Weighted clusters for the spin-1/2 Heisenberg model in a field on a bond-depleted pyrochlore lattice, J = (1, 0.5, 0.6), h = 1.2

Spins 1/2 sit on an infinite pyrochlore lattice with 1/4 of its bonds removed. Its 3D cell has four sites (A, B1 to B3), and B1(0,0,1) is B1 shifted by (0,0,1) cells. Each cell's nine bonds form three symmetry classes:
class 1, J₁ = 1: A–B1(0,0,1), A–B2(0,1,1), A–B3(1,0,1) (making three-arm stars)
class 2, J₂ = 0.5: A–B1, A–B2, A–B3 (making three-arm stars)
class 3, J₃ = 0.6: B1–B2, B1–B3, B2–B3 (making triangles)
H = Σ J Sᵢ·Sⱼ − h Σ Sᶻᵢ counts each bond once, with h = 1.2 and ħ = 1. Bound the ground-state energy per site, e.

Bounds are rounded outwards (lower ones down, upper ones up), and the levels in the term-by-term sum down. Gaps and percentages come from the printed numbers.

Let c₁, c₂, c₃ be the means of ⟨S·S⟩ over each class and m(A), m(B) those of ⟨Sᶻ⟩ over each letter's sites. Then e = 0.75 c₁ + 0.375 c₂ + 0.45 c₃ − 0.3 m(A) − 0.9 m(B). Let each bond take the field (4/15)|J| from an A site and (4/9)|J| from a B site. One bond splits by its total Sᶻ, with levels −0.25 ± √(0.5² + (4/45)²), −19/180, 109/180 in class 1; −0.125 ± √(0.25² + (2/45)²), −19/360, 109/360 in class 2; −0.45, 0.15, −7/60, 5/12 in class 3. Term by term, e ≥ −(3/4) × 0.7579 − (3/4) × 0.379 − (3/4) × 0.45 > −1.1902.

Any state bounds e from above. These repeat a unit along the given cell vectors, perhaps with commuting or disjoint gates on top, so that interval arithmetic can evaluate them on the infinite lattice.
optimized unit | repeated by | e ≤
four unentangled spins | (1,0,0) (0,1,0) (0,0,1) | −0.4687
four spins with 9 commuting gates exp(−iθSᶻSᶻ), one a bond, in local axes | (1,0,0) (0,1,0) (0,0,1) | −0.5764
one 16-site cluster | (1,1,1) (1,0,2) (1,−1,−1) | −0.5798
one 16-site cluster joined by four 4-site gates | (1,0,1) (1,−2,−1) (0,1,−1) | −0.5877

For Anderson's cluster bound, spread one cell's total couplings, 3 for c₁, 1.5 for c₂, 1.8 for c₃, −1.2 for m(A) and −3.6 for m(B), over the matching terms in a cluster, to make an operator W. Averaged over its symmetry copies, ⟨W⟩ = 4e in the ground state, so e ≥ λ/4 for its lowest eigenvalue λ. The weights can be tuned, and other terms added with weights that cancel over equivalent places, since neither changes that average. These are six of 50 clusters tried with tuned weights, each the best trade-off of bound and simplicity in its size range, except V, picked as a weaker contrast:
I, A with five of its six neighbours: A, B1, B2, B3, B2(0,1,1), B3(1,0,1)
II, A with its six neighbours and one further site: A, B1, B2, B3, B1(0,0,1), B2(0,1,1), B3(1,0,1), A(0,0,−1)
III, A with its six neighbours and three further sites: A, B1, B2, B3, B1(0,0,1), B2(0,1,1), B3(1,0,1), A(0,0,−1), A(−1,0,−1), A(0,−1,−1)
IV, B1 with its four neighbours and seven further sites: B1, A(0,0,−1), A, B1(0,0,−1), B2, B3, B2(0,0,−1), B3(0,0,−1), B2(0,1,0), B3(1,0,0), A(−1,0,−1), A(0,−1,−1)
V, a class-3 triangle with three of its four neighbours and six further sites: B1, B2, B3, A(0,0,−1), A(−1,0,−1), A(0,−1,−1), B2(0,0,−1), B3(0,0,−1), B1(−1,0,−1), B1(0,−1,−1), B2(−1,0,−1), B3(0,−1,−1)
VI, B1 with its four neighbours and nine further sites: B1, A(0,0,−1), A, B1(0,0,−1), B2, B3, B2(0,0,−1), B3(0,0,−1), B2(0,1,0), B3(1,0,0), A(−1,0,−1), A(0,−1,−1), B2(0,1,1), B3(1,0,1)

The table has certified lower bounds on e, with the number of free weights in brackets. The gap is from a row's best bound to the best trial state's energy, relative to that energy's magnitude, 0.5877.
cluster | sites | bonds by class | equal weights | tuned weights | added pair terms | added three-site terms | gap | seconds
I | 6 | 2+3+3 | −0.6645 | −0.6571 (4) | −0.6571 (10) | −0.6571 (24) | 12% | 0.4
II | 8 | 4+3+3 | −0.7355 | −0.6089 (8) | −0.6083 (24) | −0.6081 (70) | 3.5% | 1
III | 10 | 6+3+3 | −0.6951 | −0.6011 (3) | −0.6010 (5) | none free | 2.3% | 0.9
IV | 12 | 5+6+6 | −0.7268 | −0.5990 (14) | −0.5980 (48) | −0.5977 (145) | 1.7% | 50
V | 12 | 3+6+6 | −0.8345 | −0.7119 (2) | −0.7114 (4) | none free | 21% | 2
VI | 14 | 7+6+6 | −0.6878 | −0.5987 (16) | −0.5968 (64) | not run | 1.5% | 59
On VI, tuned weights close 89% of the gap from −0.6878 and added pair terms 1.9%. The 10 sites of III beat the 12 of V by 0.1104.

Number the sites of III from 1 to 10. Each row's terms share its weight evenly.
for | terms | equal weight | mean in a ground state of that W | tuned weight
c₁ | 1–5, 1–6, 1–7 | 1.5 | −0.381 | 2.09
c₁ | 2–8, 3–10, 4–9 | 1.5 | −0.645 | 0.91
c₂ | 1–2, 1–3, 1–4 | 1.5 | −0.133 | 1.5
c₃ | 2–3, 2–4, 3–4 | 1.8 | −0.098 | 1.8
m(A) | 1 | −0.3 | −0.364 | −0.67
m(A) | 8, 9, 10 | −0.9 | −0.175 | −0.53
m(B) | 2, 3, 4 | −1.8 | 0.169 | −3.45
m(B) | 5, 6, 7 | −1.8 | 0.460 | −0.15
Equal weights let m(B) be 0.169 on site 2 but 0.460 on the equivalent site 5. Tuning gives these two terms the weights −1.2 and −0.050, and both means become 0.399 in a mixture of the tuned W's lowest states. For total Sᶻ = −1, 0, 1, 2, 3, W's lowest levels are −2.3195, −2.3613, −2.4043, −2.4039, −2.3811, and no other sector goes below the least of them. With these rounded weights, interval Cholesky factorization proves W ≥ −2.4044, so e ≥ −0.6011.

The best lower bound is the table's entry for VI with added pair terms, whose certificate isn't printed. So −0.5968 ≤ e ≤ −0.5877, which is 0.1190 to 0.1281 below the unentangled state's −0.4687. Diagonalizing 16 sites with periods (1,1,1) (1,−1,1) (1,−1,−1) gives an uncertified −0.5898.
uncertified mean | optimum of cluster VI | best trial state | difference × coefficient in e
c₁ | −0.3956 | −0.3991 | −0.0026
c₂ | −0.1884 | −0.1905 | −0.0008
c₃ | 0.1530 | 0.1845 | 0.0142
m(A) | −0.2478 | −0.2923 | 0.0134
m(B) | 0.4140 | 0.4308 | −0.0151
The last column adds up to 0.0091, which is cluster VI's gap.

Retuning cluster IV, without added terms, at other values of h gives these bounds, beside some of its uncertified means:
h | e ≥ | m(A) | m(B)
0.45 | −0.4600 | −0.07 | 0.15
0.7 | −0.4895 | −0.11 | 0.24
0.95 | −0.5384 | −0.21 | 0.38
1.45 | −0.6614 | −0.24 | 0.41
1.7 | −0.7242 | −0.24 | 0.41
2.2 | −0.8516 | −0.20 | 0.41
Used as a trial state at another h, the original ground state has energy e + (−0.25 m(A) − 0.75 m(B))(h − 1.2), which can't be below that row's bound. Since e ≤ −0.5877, h = 2.2 gives 0.25 m(A) + 0.75 m(B) ≤ (−0.8516 + 0.5877)/(−1) ≤ 0.264 and h = 0.95 gives 0.25 m(A) + 0.75 m(B) ≥ (−0.5384 + 0.5877)/0.25 ≥ 0.197.